Cutting a wheel with 7 spokes into fragments: lower bounds in the Hubbard model

The eight sites have one orbital each, and the 14 bonds are 1–2–…–8, 1–7, 1–8, 2–8, 3–8, 4–8, 5–8 and 6–8. The Hamiltonian is H = −t Σ hᵢⱼ + U Σ nᵢ↑nᵢ↓, where hᵢⱼ = Σσ (c†ᵢσ cⱼσ + h.c.) hops along a bond. Here t = 1 and U = 12, so energies are in units of t.

We bound E₀, the lowest energy of this finite lattice model with eight electrons, using interacting pieces of at most four sites.

Bounds are rounded outwards (lower ones down, upper ones up, after a tiny safety margin that can shift even round values), unless marked “about”. Gaps and percentages come from the printed numbers.

From above, the best determinant found, which breaks spin symmetry with |n↑ − n↓| up to 0.97, gives −1.651 and a Lanczos vector of spin 0 over 4900 determinants gives E₀ ≤ −2.246, with a hopping energy of −4.28. For a lower bound, put xᵢ = nᵢ − 1 and qᵢ = xᵢ²/2. Since Σxᵢ = 0, the on-site terms equal 12Σqᵢ, and any multiple μΣxᵢ can be subtracted. If H is cut into pieces, E₀ is at least the sum of their lowest eigenvalues, each taken over all electron numbers N and spins S (Anderson's bound).

Start with the connected triples. Each term is shared equally among those of the 28 pieces that contain it. Here μ = 1.2. Like pieces share a row.

piece | how many | N, S | energy ≥
−(1/3)(h₁₂ + h₂₃) + (4/3)(q₁ + q₂ + q₃) − (2/15)(x₁ + x₂ + x₃) | 7 | 3, 1/2 | −0.4121
−(1/3)h₁₂ − (1/6)(h₁₈ + h₂₈) + (4/3)(q₁ + q₂) + (4/7)q₈ − (2/15)(x₁ + x₂) − (2/35)x₈ | 7 | 3, 1/2 | −0.3279
−(1/6)(h₁₈ + h₃₈) + (4/3)(q₁ + q₃) + (4/7)q₈ − (2/15)(x₁ + x₃) − (2/35)x₈ | 14 | 3, 1/2 | −0.1564

So E₀ ≥ −7×0.4121 − 7×0.3279 − 14×0.1564 = −7.3696. The pieces' ground states disagree: ⟨h₁₈⟩ is 0.30 in {1, 2, 8} but 0.84 in {1, 6, 8} (the symmetry-averaged trial state has 0.21), and ⟨q₁⟩ is 0.034 in {1, 3, 8} but 0.100 in {1, 2, 7} (the trial state has 0.020). Moving a little of a term to the piece where it contributes the higher energy raises the sum.

The next table tunes the shares, then adds a free-electron piece that spans the whole graph (its minimum is −Σ|one-electron levels|), and then lets overlapping pieces trade terms Sᵢ·Sⱼ, xᵢxⱼ and longer hops that cancel in the sum. Each entry has its own tuned μ.

pieces | how many | sites in each | equal | tuned | free piece | trades | gap/hopping energy | seconds
bonds | 14 | 2 | −13.01 | −12.88 | −9.07 | −9.07 | 159% | 0.2
connected triples | 28 | 3 | −7.37 | −4.37 | −4.37 | −4.31 | 48% | 0.8
triangles | 7 | 3 | −4.97 | −4.97 | −4.97 | −4.97 | 64% | 0.2
connected sets of four | 42 | 4 | −5.98 | −2.95 | −2.95 | −2.86 | 14% | 2.5
fused triangles (joined in pairs where they share a bond) | 7 | 4 | −3.80 | −2.95 | −2.95 | −2.86 | 14% | 0.4

For the connected sets of four, the three steps remove 81%, 0% and 2% of the equal shares' gap. Without the free piece, the tuned bonds do worse than simply dropping U, which gives about −11.75.

Here is a whole certificate on the fused triangles, with the shares from the column “trades” rounded. Here μ = 0.12. Copies are images under the symmetries of H. A piece's slack is its mean in the symmetry-averaged trial state less its bound.

piece | copies | N, S | energy ≥ | slack
−0.5(h₁₂ + h₂₃) − 0.27(h₁₈ + h₃₈) − 0.46h₂₈ + 0.65(q₁ + q₃) + 10.7q₂ + (12/7)q₈ − 0.06(x₁ + x₃) − 0.02x₈ − 0.84(x₁x₈ + x₃x₈) + 1.68x₂x₈ − 0.03(S₁·S₈ + S₃·S₈) + 0.06S₂·S₈ | 7 | 4, 1 | −0.415 | 0.094
0.02x₈ | 1 | free | −0.021 | 0.021

So E₀ ≥ −7×0.415 − 0.021 = −2.926. The slacks of all copies add up to 0.679, which is this certificate's gap up to rounding, and 97% of that lies in the piece on {1, 2, 3, 8} and its images. The best entry in the table of all the cuts gives −2.86 ≤ E₀ ≤ −2.246.